Using the spin of an open shell in a 2-RDM bound: the out-of-plane π and unpaired electrons of C₅²⁺ as a flat ring with equal angles and spacing 1.45 Å

C₅²⁺, as a flat ring with equal angles and spacing 1.45 Å. We keep 6 electrons in 6 localized ROHF/6-31G orbitals of the triplet, and freeze the other 22. Filled in the mean field: 1 = π(C1–C2), 2 = π(C4–C5). Half filled: 3 = sp(C3), 4 = p(C1) − p(C3) + p(C5). Empty: 5 = π*(C1–C2–C3), 6 = π*(C3–C4–C5).

H = Σ h_pq E_pq + ½ Σ (pq|rs)(E_pq E_rs − δ_qr E_ps), where E_pq = a_p†a_q + b_p†b_q, and a and b annihilate up and down electrons. Our bounds are for this finite model, defined by these rounded integrals, with h_pq = h_qp, (pq|rs) = (qp|rs) = (rs|pq) and all others zero. Repulsion integrals under 15 were replaced by their mean field. All energies are in millihartree.
h11 = −2467, h22 = −2467, h33 = −2508, h44 = −2453, h55 = −2143, h66 = −2143, h12 = −74, h14 = 97, h15 = 12, h16 = −37, h24 = 97, h25 = −37, h26 = 12, h45 = 51, h46 = 51, h56 = −96
(11|11) = 447, (11|22) = 242, (11|33) = 267, (11|44) = 310, (11|55) = 420, (11|66) = 262, (22|22) = 447, (22|33) = 267, (22|44) = 310, (22|55) = 262, (22|66) = 420, (33|33) = 664, (33|44) = 410, (33|55) = 307, (33|66) = 307, (44|44) = 390, (44|55) = 336, (44|66) = 336, (55|55) = 418, (55|66) = 288, (66|66) = 418
(14|14) = 50, (15|15) = 112, (16|16) = 22, (24|24) = 50, (25|25) = 22, (26|26) = 112, (34|34) = 31, (35|35) = 15, (36|36) = 15, (45|45) = 78, (46|46) = 78, (56|56) = 46
(11|15) = −41, (11|16) = −44, (11|25) = 33, (11|26) = 17, (11|45) = 64, (11|46) = −28, (22|15) = 17, (22|16) = 33, (22|25) = −44, (22|26) = −41, (22|45) = −28, (22|46) = 64, (33|14) = −68, (33|16) = 33, (33|24) = −68, (33|25) = 33, (33|45) = −102, (33|46) = −102, (33|56) = 78, (44|14) = −25, (44|15) = 15, (44|16) = 15, (44|24) = −25, (44|25) = 15, (44|26) = 15, (44|45) = −48, (44|46) = −48, (44|56) = 27, (55|16) = −34, (55|25) = 29, (55|26) = 21, (55|45) = 44, (55|46) = −34, (66|15) = 21, (66|16) = 29, (66|25) = −34, (66|45) = −34, (66|46) = 44
(12|15) = 20, (12|26) = 20, (14|15) = 55, (14|16) = −16, (14|24) = 28, (14|45) = 39, (14|46) = 28, (14|56) = −40, (15|56) = −33, (16|45) = −36, (16|56) = 15, (24|25) = −16, (24|26) = 55, (24|45) = 28, (24|46) = 39, (24|56) = −40, (25|46) = −36, (25|56) = 15, (26|56) = −33, (34|35) = −19, (34|36) = −19, (45|46) = 19, (45|56) = −37, (46|56) = −37

How cheaply can we narrow the window on the energy E of the lowest triplet, and how much comes from its spin alone? The variational 2-RDM (two-electron reduced density matrix) lower bound, or bootstrap, is a semidefinite program. Its unknowns are the one- and two-body moments (expectation values), and it minimizes ⟨H⟩ under conditions that the true state meets. The moments that it finds, the minimizer, need not be those of any state. They can be taken real, and averaged over spin rotations and the changes of orbitals' signs that leave H unchanged. For an open shell, averaging over rotations makes the program smaller but the bound weaker. We start with the sum rules ⟨N⟩ = 6, ⟨E_pq N⟩ = 6⟨E_pq⟩ and ⟨S²⟩ = 2, and with ⟨O†O⟩ ≥ 0 for every O that removes two electrons (the P condition), adds two (Q) or moves one (G). Our plan from the start is to take the state with Sz = S in place of the average over rotations. In the first step we compare that with some cheap conditions, and then we set a target for the gap. At each later step we try further conditions, going on to larger ones, up to a limit, if none gains much. We shortlist them by their results, and from that list keep the cheapest that meets the target, or else the cheapest that gains at least nine tenths as much as the best.

For orbital 1, say, α1 = a1†a1, β1 = b1†b1, α1′ = 1 − α1, n1 = E11, q1 = n1 − 1, S1 is its spin, and z1 and s1 project on zero and single occupation. A configuration lists the number of electrons in each orbital. The upper bound comes from a trial state, here the lowest triplet eigenvector, at −10460.71. Its main configurations, with their weights rounded down, are 221100 82.5%, 021120 2.8%, 201102 2.8%, 121110 2.5%, 211101 2.5%, 021210 1.3%. Numbers are computed in floating point unless they are called proved. Proved bounds are rounded outwards. Unproved energies and gains can be off by 1 in their last digit, as we round them so that they add up. Working uses the printed numbers, an expectation value given without working uses the unrounded moments, and a 0 may be a small number rounded.

Step 1. P, Q and G give −10494.22, which leaves a gap of 33.51. We show a few of the moments, rounded, in units of 10⁻³. We mostly pick ones that differ a lot from the trial state's, or that a test below depends on.
moment | meaning | trial state | minimizer
q4 | excess electrons in orbital 4 | 32 | 273
s4 | orbital 4 singly occupied | 946 | 699
z2 | π(C4–C5) empty | 48 | 68
S1·S3 | spin correlation of π(C1–C2) and sp(C3) | 0 | 73
S2·S3 | spin correlation of π(C4–C5) and sp(C3) | 0 | 73
E21 | an electron from π(C1–C2) to π(C4–C5) | 20 | 178
E54 | an electron from orbital 4 to π*(C1–C2–C3) | −10 | 87
Against the trial state, the minimizer changes the terms of H that move no electrons by +82.1. Among the others, it saves most on moving an electron from π(C1–C2) to π(C4–C5) (−29.0), then an electron from orbital 4 to π*(C1–C2–C3) (−23.3), then an electron from orbital 4 to π*(C3–C4–C5) (−23.3).

In this step we search separately for inequalities that involve the total spin, and reserve up to two numbered tests for them, even if other kinds of test promise more. To find the other numbered tests, we scan thousands of simple inequalities at the minimizer, and pick a few that it breaks, favouring short ones with a large estimated gain.

(1) While sp(C3) holds one electron, the other orbitals have spin ½ or 3/2, to make 1 in all. Then S3·S = ½(S² + S3² − (S − S3)²) is 1 or −½. So S3·S ≤ s3.
⟨S3·S⟩ = ⟨¾ s3 + S1·S3 + S2·S3 + S3·S4 + S3·S5 + S3·S6⟩ = ¾(996) + 73 + 73 + 177 + (−4) + (−4) = 1062
⟨s3 − S3·S⟩ = 996 − 1062 = −66, which is impossible. The trial state gives 2.7.

(2) Let T = S3 + S5, the spin of sp(C3) and π*(C1–C2–C3), and R = S − T. They must couple to spin 1, so T·S = ½(S² + T² − R²) is 0 if T² = 0, and otherwise has these ranges: T² = ¾, −½ to 1; T² = 2, −1 to 2. So 2 + 4 T² − 5 T·S ≥ 0.
⟨T²⟩ = ⟨¾ s3 + ¾ s5 + 2 S3·S5⟩ = ¾(996) + ¾(38) + 2(−4) = 767.5
⟨T·R⟩ = ⟨S1·S3 + S2·S3 + S3·S4 + S3·S6 + S1·S5 + S2·S5 + S4·S5 + S5·S6⟩ = 73 + 73 + 177 + (−4) + 5 + (−11) + (−22) + (−1) = 290
With T·S = T² + T·R, ⟨2 + 4 T² − 5 T·S⟩ = ⟨2 − T² − 5 T·R⟩ = 2000 − 767.5 − 5(290) = −217.5, which is impossible. The trial state gives 39. Mixing in 217.5/256.5 ≈ 85% of the trial state would repair it, so alone it can close at most that much of the gap.

(3) The spin of sp(C3) can couple to π(C4–C5) only while that holds one electron, and S2·S3 is −¾ in a singlet and ¼ in a triplet. So S2·S3 ≤ ¼ s2.
⟨¼ s2 − S2·S3⟩ = ¼(164) − 73 = −32, which is impossible. The trial state gives 11.1. So alone it can close at most 32/43.1 ≈ 74% of the gap.

Erdahl's T1 condition is ⟨O†O + OO†⟩ ≥ 0 for any sum O of products of three annihilators. The three-body terms cancel. T2 is like T1, but for products of a creator followed by two annihilators. Braces limit O to some orbitals. Three sets in braces give the orbitals for each of O's three factors. We can ask that a few orbitals have a positive reduced density matrix, with only the electron numbers and spins that the other orbitals can complete. Its higher moments are new unknowns, shared with any other condition on those orbitals.
A condition's cost is its number of Lagrange multipliers: one for an equation or inequality, and r(r + 1)/2 for each spin block with r rows, which makes 2034 for P, Q and G. Its least eigenvalue is that of its matrix at the current minimizer, in the moments' units, with a row for each distinct product of operators. Its gain is the rise in the bound when we add it and solve again. A density matrix has a row for each allowed state. Higher moments are chosen to make the least eigenvalue as large as possible, even where kept conditions share them.
Instead of averaging over rotations, we can take the member |ψ⟩ of the multiplet with Sz = S. Its up and down moments are then separate unknowns, the sum rules say that N↑ − 4, N↓ − 2 and S₊ = Σ a_p†b_p annihilate it, and each block has one change in Sz instead of one spin.
To search for good orbitals for a type of condition, we estimate the gains of many choices, solve with up to three of the most promising, and list the best. Other candidates may just take the orbitals of a numbered test. In all we solve with 16 conditions, and list 10.
condition | cost | least eigenvalue | gain
(1) alone | 1 | – | 1.25
(2) alone | 1 | – | 0.93
(3) alone | 1 | – | 0.88
(1) for every choice of orbitals | 6 | – | 1.64
(3) for every choice of orbitals | 30 | – | 2.11
density matrix of {1,2,3} | 103 | −4.6 | 2.14
T1 on {1,2,5,6} | 220 | −19 | 3.21
T2 on {3}†{1,2,4}{1,2,5,6} | 255 | −52 | 7.52
density matrices of {1,2,3}, {2,3,4} and {3,5,6} | 309 | −4.6 | 5.20
P, Q and G for Sz = S | 5772 | – | 21.56
Taking Sz = S gains most in this table, but we put a low cap on the others' cost. Adding all of T1 instead would gain 22.92 at a cost of 2695. As planned, we take Sz = S from now on, and the gap falls to 11.95. We set a target of 2.

Step 2. The unit is now 10⁻⁴.
moment | meaning | trial state | minimizer
q4 | excess electrons in orbital 4 | 322 | 1469
s4 | orbital 4 singly occupied | 9459 | 8257
α1 − β1 | spin density of π(C1–C2) | 122 | 820
α4 − β4 | spin density of orbital 4 | 8884 | 7452
E21 | an electron from π(C1–C2) to π(C4–C5) | 198 | 925

The negative eigenvalues of the whole T1 matrix, over spin orbitals, add up to −4045 in those units, with most weight on products of the orbitals 125 (9%), 126 (9%), 145 (9%) and 246 (9%). Those of T2 add up to −16414, led by 5†26 (4%), 6†15 (4%), 5†15 (3%) and 6†26 (3%).

(4) This tests the amplitude for moving an electron from orbital 4 to π*(C1–C2–C3) with the T1 operators u = b1a4a5, v = a4b4a5 and w = a4a5b5, writing (u,v) for ⟨u†v + vu†⟩.
(u,u) = ⟨β1α4α5 + β1′α4′α5′⟩ = ⟨β1′ − β1′α4 − β1′α5 + α4α5⟩ = 1515 − 1171 − 836 + 534 = 42
(v,v) = ⟨α4β4α5 + α4′β4′α5′⟩ = ⟨1 − α4 − β4 − α5 + α4β4 + α4α5 + β4α5⟩ = 10000 − 9461 − 2009 − 998 + 1606 + 534 + 484 = 156
(w,w) = ⟨α4α5β5 + α4′α5′β5′⟩ = ⟨1 − α4 − α5 − β5 + α4α5 + α4β5 + α5β5⟩ = 10000 − 9461 − 998 − 476 + 534 + 339 + 423 = 361
(u,v) = ⟨b4†b1 − b4†b1α4 − b4†b1α5⟩ = −600 − (−616) − (−15) = 31
(u,w) = ⟨−b5†b1 + b5†b1α4 + b5†b1α5⟩ = −(−365) + (−394) + (−167) = −196
(v,w) = ⟨b5†b4 − b5†b4α4 − b5†b4α5⟩ = 375 − 482 − 134 = −241
For O = u + v + w, (O,O) = 42 + 156 + 361 + 2(31) + 2(−196) + 2(−241) = −253, which is impossible. The trial state gives 148.

T2′ extends T2 by letting each of its two squares add its own single annihilators, on any of the same orbitals, to O. Spin-resolved P, Q and G count only the part of O|ψ⟩ whose spin equals its Sz = M ≥ 0. With O′ = [S₊, O] and O″ = [S₊, O′], its squared norm is ⟨O†O⟩ − ⟨O′†O′⟩/(2M + 2) + ⟨O″†O″⟩/(2(2M + 2)(2M + 3)).
We solve with 14 conditions, and list 10.
condition | cost | least eigenvalue | gain
(4) with any coefficients | 6 | −90 | 0.26
T2 on {3,4} | 116 | −20 | 0.06
(4) for every choice of orbitals | 120 | – | 0.41
density matrices of {1,4,5}, {1,5,6} and {2,4,6} | 615 | – | 2.29
T1 on {2,4,5,6} | 620 | −171 | 2.12
T2 on {2,6}†{1,4,5}{1,4,5} | 642 | −145 | 0.77
T2′ on {4,5,6}†{1}{5,6} | 744 | −81 | 0.22
spin-resolved P | 906 | −116 | 0.16
spin-resolved Q | 906 | −91 | 0.15
spin-resolved G | 3960 | −199 | 1.63
We keep the density matrices of {1,4,5}, {1,5,6} and {2,4,6}, and the gap falls to 9.66.

Step 3.
moment | meaning | trial state | minimizer
q4 | excess electrons in orbital 4 | 322 | 1197
s4 | orbital 4 singly occupied | 9459 | 8549
α2 − β2 | spin density of π(C4–C5) | 122 | 677
α4 − β4 | spin density of orbital 4 | 8884 | 7733
E21 | an electron from π(C1–C2) to π(C4–C5) | 198 | 821

The negative eigenvalues of T1 add up to −3173, led by 126 (10%), 125 (9%), 246 (8%) and 145 (8%). Those of T2 add up to −11431, led by 5†26 (3%), 6†15 (3%), 4†26 (3%) and 1†26 (3%).

We solve with 25 conditions, and list 12. From a long list like this one we also drop some at random, but never the best of all.
condition | cost | least eigenvalue | gain
T1 on {3,5,6} | 92 | −20 | 0.04
density matrix of {1,2,5} | 205 | – | 0.46
T1 on {1,2,5,6} | 620 | −134 | 1.02
T1 on {2,4,5,6} | 620 | −80 | 0.84
T2′ on {1,2}†{1,2}{1,5} | 744 | −52 | 0.04
spin-resolved Q | 906 | −73 | 0.21
spin-resolved P | 906 | −104 | 0.12
T2′ on {1,4,5}†{2,4}{2,6} | 1730 | −84 | 0.51
T1 on {2,5,6}{4,5,6}{1,2,4,6} | 2090 | −202 | 6.22
T1 on {1,2,4,5,6} | 2660 | −220 | 7.56
spin-resolved G | 3960 | −163 | 1.03
T2 on {1,2}†{1,2,4,5}{2,4,5,6} | 4842 | −159 | 1.14
We keep T1 on {1,2,4,5,6}, and the gap falls to 2.10.

Step 4.
moment | meaning | trial state | minimizer
q4 | excess electrons in orbital 4 | 322 | 689
α2 − β2 | spin density of π(C4–C5) | 122 | 359
α4 − β4 | spin density of orbital 4 | 8884 | 8413
E21 | an electron from π(C1–C2) to π(C4–C5) | 198 | 468
E21q3 | an electron from π(C1–C2) to π(C4–C5), times excess electrons in sp(C3) | 0 | −17
Against the trial state, the minimizer changes the terms of H that move no electrons by +13.78. Among the others, it saves most on moving an electron from π(C1–C2) to π(C4–C5) (−4.99), then an electron from orbital 4 to π*(C3–C4–C5) (−3.83), then an electron from orbital 4 to π*(C1–C2–C3) (−3.81).

The negative eigenvalues of T1 add up to −159, led by 233 (8%), 234 (8%), 133 (7%) and 134 (7%). Those of T2 add up to −883, led by 6†26 (3%), 5†15 (3%), 6†23 (2%) and 4†36 (2%).

(5) This tests the amplitude for moving an electron from π(C1–C2) to π(C4–C5) with the T1 operators u = a2a3b3, v = a1a3b3, w = a3b3a4 and x = a2a4b6.
(u,u) = ⟨α2α3β3 + α2′α3′β3′⟩ = ⟨α2′ − α2′α3 − α2′β3 + α3β3⟩ = 1
(v,v) = ⟨α1α3β3 + α1′α3′β3′⟩ = ⟨α1′ − α1′α3 − α1′β3 + α3β3⟩ = 3
(w,w) = ⟨α3β3α4 + α3′β3′α4′⟩ = ⟨1 − α3 − β3 − α4 + α3β3 + α3α4 + β3α4⟩ = 13
(x,x) = ⟨α2α4β6 + α2′α4′β6′⟩ = ⟨α2′ − α2′α4 − α2′β6 + α4β6⟩ = 73
(u,v) = ⟨−a2†a1 + a2†a1α3 + a2†a1β3⟩ = −11
(u,w) = ⟨−a4†a2 + a4†a2α3 + a4†a2β3⟩ = 8
(u,x) = ⟨a4†b6†b3a3⟩ = 4
(v,w) = ⟨−a4†a1 + a4†a1α3 + a4†a1β3⟩ = 8
(v,x) = 0
(w,x) = ⟨−a2†b6†b3a3⟩ = 2
For O = 18u + 17v − 11w − x, (O,O) = 324(1) + 289(3) + 121(13) + 73 + 612(−11) − 396(8) − 36(4) − 374(8) − 34(0) + 22(2) = −10155, which is impossible. The trial state gives 61.

We solve with 10 conditions, and list 8.
condition | cost | least eigenvalue | gain
T1 on {3,4}{3,6}{1,2,4} | 758 | −14 | 0.04
density matrices of {1,3,4}, {2,3,4}, {3,4,5} and {3,4,6} | 820 | – | 0.10
spin-resolved P | 906 | −2.1 | 0.03
spin-resolved Q | 906 | −1.0 | 0.03
T2 on {1,3,4} | 1422 | −7.4 | 0.02
T1 on {2,5,6}{4,5,6}{1,2,4,6} | 2090 | 0 | 0.00
T2′ on {1,3,4,5,6}†{3}{3,4,5,6} | 3900 | −11 | 0.06
spin-resolved G | 3960 | −19 | 0.13
The last addition has cut the gain of T1 on {2,5,6}{4,5,6}{1,2,4,6} from 6.22 to 0.00. We keep the density matrices of {1,3,4}, {2,3,4}, {3,4,5} and {3,4,6}, and the gap falls to 2.00.

That meets the target, to these digits. All three spin-resolved conditions, in place of our additions, would leave 10.22. Leaving out each addition in turn would lose 0.08, 7.55 and 0.10. For comparison, P, Q and G for Sz = S would leave 1.87 with all of T1 at a cost of 8610, or 0.27 with all of T2′ at a cost of 109632.

For the conditions that we kept, the Lagrange multipliers write H as a constant plus terms with nonnegative expectation values (a sum-of-squares certificate, too long to print). Rounding them and the trial state, checking in exact arithmetic and rounding the result outwards proves −10462.72 ≤ E ≤ −10460.71. Strictly, that window is slightly wider than the target.
Evaluating the certificate in the trial state shows where the remaining gap is, rounded so as to add up: 0.14 in P, 0.26 in Q, 0.73 in G, 0.12 in the density matrices of {1,4,5}, {1,5,6} and {2,4,6}, 0.73 in T1 on {1,2,4,5,6} and 0.02 in the density matrices of {1,3,4}, {2,3,4}, {3,4,5} and {3,4,6}.